Six quantum particles joined as a network of 9 bonds: bounds from springs

Six distinguishable particles of mass 1 move in the one-dimensional continuum at zero total momentum. They are bonded along 12, 15, 16, 23, 34, 36, 45, 46, 56, and H = Σpᵢ²/2mᵢ + Σ_bonds v(r), with ħ = 1. Bound the ground-state energy E for v = ln r and v = r⁶.

Bounds are rounded outwards (lower ones down, upper ones up), and the constants in their formulas in the safe direction. Percentages come from the printed numbers.

If the kinetic energy is at least Σap², with each p conjugate to its bond, then E is at least the sum of the lowest levels e(a) of ap² + v. The naive split divides each particle's 1/2m equally among its bonds. Any springs kr²/2 on the bonds give a split that wastes nothing: if their ground state has ⟨r²⟩ = (1/2)D on a bond, then a = kD²/2 and p = Σₗ⟨rₗ·r⟩pₗ/⟨r²⟩ (optimized Hall–Post). In the tables D, a and e are rounded down in turn, and sums count each bond of a row. For k = 1 the normal modes' z = ω² solve (z − 4)(z² − 7z + 9)(z² − 7z + 11) = 0, and are 1.70, 2.38, 4, 4.62, 5.30, so Σω = ΣD ≈ 9.298.
bonds | naive a | D | a
12, 23 | 1/6 + 1/4 = 5/12 | 1.14054 | 0.65041
15, 34 | 1/6 + 1/6 = 1/3 | 1.03943 | 0.54020
16, 36 | 1/6 + 1/8 = 7/24 | 0.99210 | 0.49213
45 | 1/6 + 1/6 = 1/3 | 1.03161 | 0.53210
46, 56 | 1/6 + 1/8 = 7/24 | 0.96103 | 0.46178

For v = ln r, scaling gives e(a) ≥ −0.529838 + (ln a)/2. The best springs obey k ∝ 1/D, solved by iteration (0.05 s) and rounded.
bond | naive e | e at k = 1 | tuned k | D | a | e
12 (×2) | −0.9676 | −0.74492 | 0.76 | 1.28324 | 0.62574 | −0.76425
15 (×2) | −1.0792 | −0.83775 | 0.9 | 1.08943 | 0.53408 | −0.84345
16 (×2) | −1.1460 | −0.88435 | 0.95 | 1.03172 | 0.50561 | −0.87084
45 | −1.0792 | −0.84530 | 0.92 | 1.06627 | 0.52298 | −0.85395
46 (×2) | −1.1460 | −0.91618 | 1 | 0.97822 | 0.47845 | −0.89844
Summing over bonds gives E ≥ −9.7568 (naive), −7.61170 (k = 1) and −7.60791 (tuned k). Parabolas α + 4.18 kr²/2 that touch v lie above it, so envelope theory gives Σα + (1/2)Σω ≤ −10.4636 + 4.4047 × √4.18, and E ≤ −1.4581. A Gaussian with variances sD has ⟨H⟩ ≤ 1.1012/s + 4.5 ln s − 5.3402, so E ≤ −7.1747 at s = 0.245. Write it as exp(−ρ²/4s). Any function of this hyperradius ρ sees at most −0.88096∇² + 9 ln ρ − 11.623 in 5 dimensions, the operator that reproduces those terms, so E ≤ −7.3105. A sum of 50 Gaussians reaches −7.4286 (12 s).
Thus −7.60791 ≤ E ≤ −7.4286. Relative to ⟨T⟩ = 4.5, the three splits fall short by 52%, 4.1% and 4.0%, and the envelope misses by 133%. Tuning the springs closes 2% of the gap left at k = 1.

For v = r⁶, scaling gives e(a) ≥ 1.1448 a^(3/4). The best springs obey k ∝ D², solved by iteration (0.04 s) and rounded.
bond | naive e | e at k = 1 | tuned k | D | a | e
12 (×2) | 0.5937 | 0.82912 | 1 | 1.15488 | 0.66687 | 0.84481
15 (×2) | 0.5022 | 0.72134 | 0.91 | 1.09858 | 0.54912 | 0.73026
16 (×2) | 0.4543 | 0.67265 | 0.85 | 1.06228 | 0.47958 | 0.65974
45 | 0.5022 | 0.71322 | 0.9 | 1.09913 | 0.54363 | 0.72478
46 (×2) | 0.4543 | 0.64129 | 0.82 | 1.04285 | 0.44588 | 0.62465
Summing over bonds gives E ≥ 4.5112 (naive), 6.44202 (k = 1) and 6.44370 (tuned k). Parabolas α + 1.41 kr²/2 that touch v lie below it, so envelope theory gives Σα + (1/2)Σω ≥ −1.7413 + 4.4073 × √1.41, and E ≥ 3.4920. A Gaussian with variances sD has ⟨H⟩ ≤ 1.1019/s + 175.90 s³, so E ≤ 6.8730 at s = 0.214. Functions of its hyperradius see at most −0.88152∇² + 0.55842 ρ⁶ in 5 dimensions, so E ≤ 6.6576. A sum of 50 Gaussians reaches 6.5702 (2.1 s).
Thus 6.44370 ≤ E ≤ 6.5702. Relative to the best upper bound, the three splits fall short by 31%, 2.0% and 1.9%, and the envelope misses by 47%. Tuning the springs closes 1% of the gap left at k = 1.